Building Bazley's bound for ¹Σ⁺, ³Σ⁺ and ³Π in He₃⁴⁺ (line with spacings R and 2R, R = 1.25 bohr)

Two electrons move in the continuum around fixed nuclei: He(1), He(2) and He(3) lie on a line in that order, with spacings R and 2R, where R = 1.25. In atomic units Ĥ = h₁ + h₂ + 1/r₁₂, with h = −∇²/2 − 2/r_He(1) − 2/r_He(2) − 2/r_He(3). Energies omit the nuclear repulsion, 4/1.25 + 4/2.5 + 4/3.75 ≈ 5.867. The point group is C∞v, of whose rotations about the z axis only multiples of 45° are used to sort the states. In each of the sectors ¹Σ⁺ (totally symmetric), ³Σ⁺ and ³Π (transforming like x), the levels are E₀ ≤ E₁ ≤ …, with each multiplet counted once. Which configurations carry the lower bound on E₀?

Bounds are rounded outwards (lower ones down, upper ones up), and M's diagonal is rounded up with a margin. Gaps and percentages come from the printed numbers.

The states of h below −1.16 are counted by the eigenvalues above 1 of its Birman–Schwinger kernel. Expanding that in 1518 Sturmians, with a bound on the rest, shows that eigenvalue number 18 is at most 0.973, so there are only 17: 7×σ + 4×π + δ. Gaussian orbitals |i⟩ approximate those, and 5×σ + 3×π + δ more, marked °, allow for correlation. Bounds on their residuals prove h ≥ Σ eᵢ|i⟩⟨i| − 1.16(1 − P), where P projects on all 30. These are the main ones used below, with their radius about the centre of charge, their mean inverse distance from each kind of centre (which shows where they sit) and their e:

orbital | √⟨r²⟩ | ⟨1/r_He(1)⟩ | ⟨1/r_He(2)⟩ | ⟨1/r_He(3)⟩ | e
1σ | 1.25 | 1.36 | 1.67 | 0.34 | −4.648
2σ | 1.69 | 1.24 | 1.04 | 0.72 | −3.500
3σ | 2.05 | 0.63 | 0.70 | 1.60 | −3.300
1π | 1.82 | 0.65 | 0.75 | 0.35 | −2.272
4σ | 2.1 | 0.49 | 0.74 | 0.57 | −2.009
2π | 2.5 | 0.43 | 0.46 | 0.52 | −1.716
6σ | 3.2 | 0.53 | 0.44 | 0.34 | −1.512
3π | 3.2 | 0.42 | 0.46 | 0.35 | −1.313
4π | 3.4 | 0.37 | 0.37 | 0.35 | −1.196
8σ° | 2.3 | 0.65 | 1.21 | 0.62 | −1.013
10σ° | 2.4 | 0.89 | 1.05 | 0.73 | −0.577
6π° | 2.5 | 0.63 | 0.97 | 0.35 | −0.514
11σ° | 2.5 | 1.28 | 0.63 | 0.77 | −0.499
7π° | 2.8 | 0.74 | 0.59 | 0.50 | −0.401

Without repulsion a configuration has its bare energy, the sum of its e. A state with an electron outside P is only known to lie above −4.648 − 1.16 = −5.808, a ceiling on every bound from these orbitals. Bazley's projection restores part of the repulsion: by Cauchy–Schwarz, 1/r₁₂ is at least the operator that is (Q r₁₂ Q)⁻¹ on a set Q of configurations and 0 elsewhere, so that replacement lowers every level. A bound is set either by an eigenvalue of the matrix inside Q or by something left outside. Q starts from the lowest configuration. Each later step adds the lowest one outside if that holds the bound down, and otherwise the one that gains most at that step. The first few give a certificate: with their bare energies D on a diagonal and a rounded matrix M ≥ Q r₁₂ Q, completing squares in D + M⁻¹ − x leaves as many negative ones as there are eigenvalues below x. That is done with the exact M⁻¹ and shown rounded, without terms under 0.0005, and rounding M and x can leave it a little below the table's row for the same configurations. The conclusions use each table's last row, and not these short certificates.

¹Σ⁺ has 12·13/2 (σ⊗σ) + 7·8/2 (π⊗π) + 2·3/2 (δ⊗δ) = 109 configurations. From above, 256 correlated Gaussians give −8.2201, which leaves 1.0759 to recover from bare (1σ)².

added to Q | its bare energy | bound set by | E₀ ≥ | recovered
(1σ)² | −4.648 − 4.648 = −9.296 | Q's matrix | −8.404 | 82.9%
1σ 4σ | −4.648 − 2.009 = −6.657 | Q's matrix | −8.382 | 85.0%
1σ 8σ° | −4.648 − 1.013 = −5.661 | Q's matrix | −8.363 | 86.7%
(2σ)² | −3.500 − 3.500 = −7.000 | Q's matrix | −8.349 | 88.0%
2σ 3σ | −3.500 − 3.300 = −6.800 | Q's matrix | −8.337 | 89.1%
(1π)² | −2.272 − 2.272 = −4.544 | Q's matrix | −8.332 | 89.6%
1σ 10σ° | −4.648 − 0.577 = −5.225 | Q's matrix | −8.329 | 89.9%
all 109 |  | Q's matrix | −8.277 | 94.7%

For the first three, with x = −8.365:

rows of M | rows of M⁻¹, to four decimals | diagonal of D + M⁻¹ − x
1.122  −0.276  −0.173 | 0.9453  0.1480  0.1143 | 0.0143
−0.276  2.258  −0.641 | 0.1480  0.5048  0.1544 | 2.2128
−0.173  −0.641  2.261 | 0.1143  0.1544  0.4948 | 3.1988

The quadratic form is about 3.199(v₃ + 0.036v₁ + 0.048v₂)² + 2.205(v₂ + 0.065v₁)² + 0.0010v₁². Outside Q nothing is below 1σ 2σ at −8.148, so E₀ ≥ −8.365, against the table's −8.363.

³Σ⁺ has 12·11/2 (σ⊗σ) + 7·6/2 (π⊗π) + 2·1/2 (δ⊗δ) = 88 configurations. From above, 256 correlated Gaussians give −7.6752, which leaves 0.4728 to recover from bare 1σ 2σ.

added to Q | its bare energy | bound set by | E₀ ≥ | recovered
1σ 2σ | −4.648 − 3.500 = −8.148 | 1σ 3σ | −7.948 | 42.3%
1σ 3σ | −4.648 − 3.300 = −7.948 | Q's matrix | −7.702 | 94.3%
2σ 3σ | −3.500 − 3.300 = −6.800 | Q's matrix | −7.693 | 96.2%
1σ 11σ° | −4.648 − 0.499 = −5.147 | Q's matrix | −7.692 | 96.4%
1σ 6σ | −4.648 − 1.512 = −6.160 | Q's matrix | −7.690 | 96.9%
1σ 4σ | −4.648 − 2.009 = −6.657 | Q's matrix | −7.689 | 97.1%
2σ 4σ | −3.500 − 2.009 = −5.509 | Q's matrix | −7.688 | 97.3%
all 88 |  | Q's matrix | −7.681 | 98.8%

For the first three, with x = −7.693:

rows of M | rows of M⁻¹, to four decimals | diagonal of D + M⁻¹ − x
1.962  −0.626  0.368 | 0.5578  0.1235  −0.0464 | 0.1028
−0.626  2.655  −0.456 | 0.1235  0.4134  0.0446 | 0.1584
0.368  −0.456  3.208 | −0.0464  0.0446  0.3234 | 1.2164

The quadratic form is about 1.216(v₃ − 0.038v₁ + 0.037v₂)² + 0.157(v₂ + 0.799v₁)² + 0.0010v₁². Outside Q nothing is below 1σ 4σ at −6.657, so E₀ ≥ −7.693. Ignoring everything outside Q, 1σ 2σ alone, with its own ⟨r₁₂⟩, would give the false −8.148 + 1/1.961 ≈ −7.638. Using only M's diagonal would give −7.638, which is 0.0372 above the upper bound.

³Π has 12·7 (σ⊗π) + 7·2 (π⊗δ) = 98 configurations. From above, 256 correlated Gaussians give −6.3299, which leaves 0.5901 to recover from bare 1σ 1π.

added to Q | its bare energy | bound set by | E₀ ≥ | recovered
1σ 1π | −4.648 − 2.272 = −6.920 | Q's matrix | −6.386 | 90.5%
1π 4σ | −2.272 − 2.009 = −4.281 | Q's matrix | −6.381 | 91.3%
1σ 3π | −4.648 − 1.313 = −5.961 | Q's matrix | −6.375 | 92.4%
1σ 4π | −4.648 − 1.196 = −5.844 | Q's matrix | −6.372 | 92.9%
1σ 6π° | −4.648 − 0.514 = −5.162 | Q's matrix | −6.369 | 93.4%
1σ 7π° | −4.648 − 0.401 = −5.049 | Q's matrix | −6.366 | 93.9%
2σ 2π | −3.500 − 1.716 = −5.216 | 1σ 2π | −6.364 | 94.2%
all 98 |  | Q's matrix | −6.341 | 98.1%

For the first three, with x = −6.376:

rows of M | rows of M⁻¹, to four decimals | diagonal of D + M⁻¹ − x
1.872  −0.249  −0.315 | 0.5503  0.0490  0.0571 | 0.0063
−0.249  2.787  0.009 | 0.0490  0.3632  0.0040 | 2.4582
−0.315  0.009  3.027 | 0.0571  0.0040  0.3363 | 0.7513

The quadratic form is about 2.458(v₂ + 0.020v₁ + 0.002v₃)² + 0.751(v₃ + 0.076v₁)² + 0.0010v₁². Outside Q nothing is below 1σ 2π at −6.364, so E₀ ≥ −6.376, against the table's −6.375.

Taking out of the full Q every configuration with an orbital of one symmetry lowers the bounds by:

orbitals | ¹Σ⁺ | ³Σ⁺ | ³Π
σ | 1.019 (to bare (1σ)²) | 0.467 (to bare 1σ 2σ) | 0.579 (to bare 1σ 1π)
π | 0.023 | 0.001 | 0.579 (to bare 1σ 1π)
δ | under 0.001 | under 0.001 | 0.005

The full bounds took 19 s. In the vector that attains each (uncertified), the slack comes from the projected repulsion and from replacing h by e. Those two parts reach from the unrounded bound up to that vector's own true energy, and so need not add up to the gap to the Gaussians' upper bound. That gap is also given relative to the ionization energy (the ion's ground energy, from a separate trial function, less this level's upper bound: −4.645 + 8.220 = 3.575 for ¹Σ⁺, −4.645 + 7.675 = 3.030 for ³Σ⁺, −4.645 + 6.329 = 1.684 for ³Π).

sector | leading weights | true − projected repulsion | ⟨h₁ + h₂⟩ − bare | gap
¹Σ⁺ | (1σ)² 0.972, (2σ)² 0.0072, 1σ 3σ 0.0063 | 1.0082 − 0.9517 = 0.0565 | 0.0085 | 0.0569 (1.6%)
³Σ⁺ | 1σ 2σ 0.568, 1σ 3σ 0.426, 2σ 3σ 0.0036 | 0.3756 − 0.3742 = 0.0014 | 0.0045 | 0.0058 (0.19%)
³Π | 1σ 1π 0.953, 1σ 2π 0.026, 1σ 3π 0.0098 | 0.5455 − 0.5389 = 0.0066 | 0.0061 | 0.0111 (0.66%)